The hyperfine ground state of a manganese ion with 29 nuclei

A spin 3/2, S₁, has H = Σ A S₁·I (model values, MHz) with 1 × ⁵⁵Mn (I = 5/2, A = 15), 6 × ¹H (I = 1/2, A = 5), 12 × ³⁵Cl (I = 3/2, A = 3), 6 × ¹⁹F (I = 1/2, A = 2) and 4 × ³⁵Cl (I = 3/2, A = −10). Bound the lowest energy E₀.

Bounds are rounded outwards (lower ones down, upper ones up), term by term in the sums for δ and for the coupled state. Errors come from the printed bounds.

E₀ is at least the sum of the minima of H's parts, and for spins a ≤ b a dot product lies between −a(b+1) and ab. Nucleus by nucleus, E₀ ≥ −15×(3/2)×(5/2 + 1) − 6×5×(1/2)×(3/2 + 1) − 12×3×(3/2)×(3/2 + 1) − 6×2×(1/2)×(3/2 + 1) − 4×10×(3/2)×(3/2) = −356.25.

Call the groups' total spins S₂ to S₆. A star of bonds has no sign problem, so by Perron–Frobenius the ground state has each at its largest size, K = 5/2 for S₂, 6×1/2 = 3 for S₃, 12×3/2 = 18 for S₄, 6×1/2 = 3 for S₅ and 4×3/2 = 6 for S₆. Lieb–Mattis gives its total spin, S = |5/2 + 3 + 18 + 3 − 6 − 3/2| = 19. The collinear state gives E₀ ≤ −(3/2)×(15×5/2 + 5×3 + 3×18 + 2×3 + 10×6) = −258.75, and group by group E₀ ≥ −15×(3/2)×(5/2 + 1) − 5×(3/2)×(3 + 1) − 3×(3/2)×(18 + 1) − 2×(3/2)×(3 + 1) − 10×(3/2)×6 = −296.25.

Slice the couplings into nested layers, each with one coupling to a sum of spins S(…):
  10 S₁·S₂ ≥ −10×(3/2)×(5/2 + 1) = −52.5
  2 S₁·S(2,3) ≥ −2×(3/2)×(11/2 + 1) = −19.5
  S₁·S(2,3,4) ≥ −1×(3/2)×(47/2 + 1) = −36.75
  2 S₁·S(2,3,4,5) ≥ −2×(3/2)×(53/2 + 1) = −82.5
  −10 S₁·S₆ ≥ −10×(3/2)×6 = −90
So E₀ ≥ −281.25.

The negative couplings give at least −90, and the positive ones can be treated better. Split S₁ into 3 spins 1/2, and minimize each alone. For spin 1/2 and A > 0 the ground state has every group up and the central spin down, mixed with single flip-flops. Its energy is −ΣAK/2 − δ, where the secular equation reads δ = Σ A²K/(2ΣAK + 2δ − A). Here 2ΣAK = 225 and A²K = 15²×5/2 = 562.5, 5²×3 = 75, 3²×18 = 162, 2²×3 = 12. The right side falls with δ, so upper and lower bounds alternate, starting from half the largest A:
  δ ≤ 7.5 gives δ ≥ 562.5/225 + 75/235 + 162/237 + 12/238 ≥ 2.5 + 0.319 + 0.683 + 0.05 = 3.552
  δ ≥ 3.552 gives δ ≤ 562.5/217.104 + 75/227.104 + 162/229.104 + 12/230.104 ≤ 2.591 + 0.331 + 0.708 + 0.053 = 3.683
  δ ≤ 3.683 gives δ ≥ 562.5/217.366 + 75/227.366 + 162/229.366 + 12/230.366 ≥ 2.5878 + 0.3298 + 0.7062 + 0.052 = 3.6758
  δ ≥ 3.6758 gives δ ≤ 562.5/217.3516 + 75/227.3516 + 162/229.3516 + 12/230.3516 ≤ 2.588 + 0.3299 + 0.7064 + 0.0521 = 3.6764
So E₀ ≥ −90 − 3×(225/4 + 3.6764) = −269.7792.

From above, couple spins of sizes a and b to c (a ⊗ b → c), step by step. In a coupled state Sᵢ acts as gᵢS(X) (projection theorem), with g = 1 at first. Joining X to Y adds the energy G times the product S(X)·S(Y), where G = Σ A gᵢgⱼ over the bonds between them:
  Align S(1,6) to 15/2: g = 1/5 for spin 3/2 and 4/5 for spin 6, inner bonds −10×9 = −90.
  Align S(2,3,4,5) to 53/2: g = 5/53 for spin 5/2, 6/53 for spin 3 and 36/53 for spin 18.
  S(1,6) with S(2,3,4,5), 15/2 ⊗ 53/2 → 19: product (380 − 63.75 − 728.75)/2 = −206.25, G = 15×(5/53)×(1/5) + 5×(6/53)×(1/5) + 3×(1/5)×(36/53) + 2×(6/53)×(1/5) = 45/53, energy < −175.11.
So E₀ ≤ −90 − 175.11 = −265.11, with S = 19.

Diagonalizing 7091 states certifies −268.284 ≤ E₀ ≤ −268.283 MHz. Measured from the upper end, and relative to the 9.533 that it gains below the collinear state, the errors are 923% for nuclei, 293% for groups, 136% for layers, 16% for δ and 33% for the coupled state. At total Sᶻ = 19, ⟨Sᶻ⟩ ≈ −1.398 for S₁, 2.371 for S₂, 2.937 for S₃, 17.786 for S₄, 2.979 for S₅ and −5.674 for S₆, which add up to it apart from rounding.